Ground state of 11 particles with the Riesz repulsion 1/r² in a 3D harmonic trap

11 identical classical particles move in 3 dimensions, each with the energy U = ρ²/2 at distance ρ from the centre. Each of the 55 pairs adds v = 1/r², with r the straight-line distance. Enclose the lowest energy E₀ over all configurations.

Bounds are rounded outwards (lower ones down, upper ones up). Gaps come from the printed bounds, and shares of the gap are rounded so that they add up.

The tangent in r² at r = 2.17 gives v ≥ 0.42472 − 0.045099r² (rounded outwards). As Σ_pairs r² ≤ 11 Σρ², each particle is left with U − 0.496089ρ² ≥ 0, and E₀ ≥ 23.35.

The best of 600 numerical descents (point group C2v), with its particles grouped by ρ, and with distances and energies from the unrounded positions:
particles | ρ | nearest r | ΣU | Σv within
11 | 1.49 to 1.62 | 1.53 to 1.63 | 13.23 | 13.23
The total, verified and rounded up, gives E₀ ≤ 26.46.

Let K(x, x′) = Σ_m K_m(ρ, ρ′) P_m(cos γ), with Legendre polynomials of the angle γ at the centre. If each K_m is a positive semidefinite form in a few functions of ρ, then Σ_ij K, with i = j included, is a sum of squares. Subtracting it and sharing the one-body terms among the pairs gives E₀ ≥ 55 min [v − 2K(x, x′) + W(x) + W(x′)] with W = [U − K(x, x)]/10. With functions adapted to the trial configuration above, a semidefinite program picks K at sampled positions, and the minimum is then bounded rigorously on small cells, and far out by the growth of U. Its dual, the relaxed optimum, is a pair distribution that no configuration need have. The table gives its (uncertified) particle count and mean ρ. Gaps are relative to 11a|v′(a)| = 9.28, with a = 1.54 the median nearest distance.
functions for m = 0, 1, … | relaxed optimum | lower bound | gap | seconds
3 1 1 | 11 at 1.43 | 24.69 | 19% | 7.5
3 2 1 1 | 11 at 1.49 | 25.94 | 5.6% | 7.7
4 2 2 1 1 1 | 11 at 1.53 | 26.26 | 2.2% | 8.6
5 3 3 2 2 1 1 | 11 at 1.55 | 26.34 | 1.3% | 9.3
5 4 3 3 2 2 2 1 1 0 1 | 11 at 1.55 | 26.35 | 1.2% | 8.1

A harmonic costs nothing on a thin shell where its own sum vanishes. On the trial's largest row, the unrounded angles give Σ_ij P_m(cos γ) = 0.0003, 0.09, 0.24, 1.25, 14.11, 36.23, 3.32, 2.38, 8.09, 12.98 for m = 1 to 10. Of the best kernel's gap of 0.11 (with shares from unrounded values), 43% is the trial's Σ_ij K, led by m = 4 (16%), m = 3 (10%), m = 2 (8%) and m = 7 (6%). Passing from sampled positions to whole cells loses 2%, and the rest is pairs above the minimum.

In all, 26.35 ≤ E₀ ≤ 26.46, a gap of 1.2% against the tangent's 34%.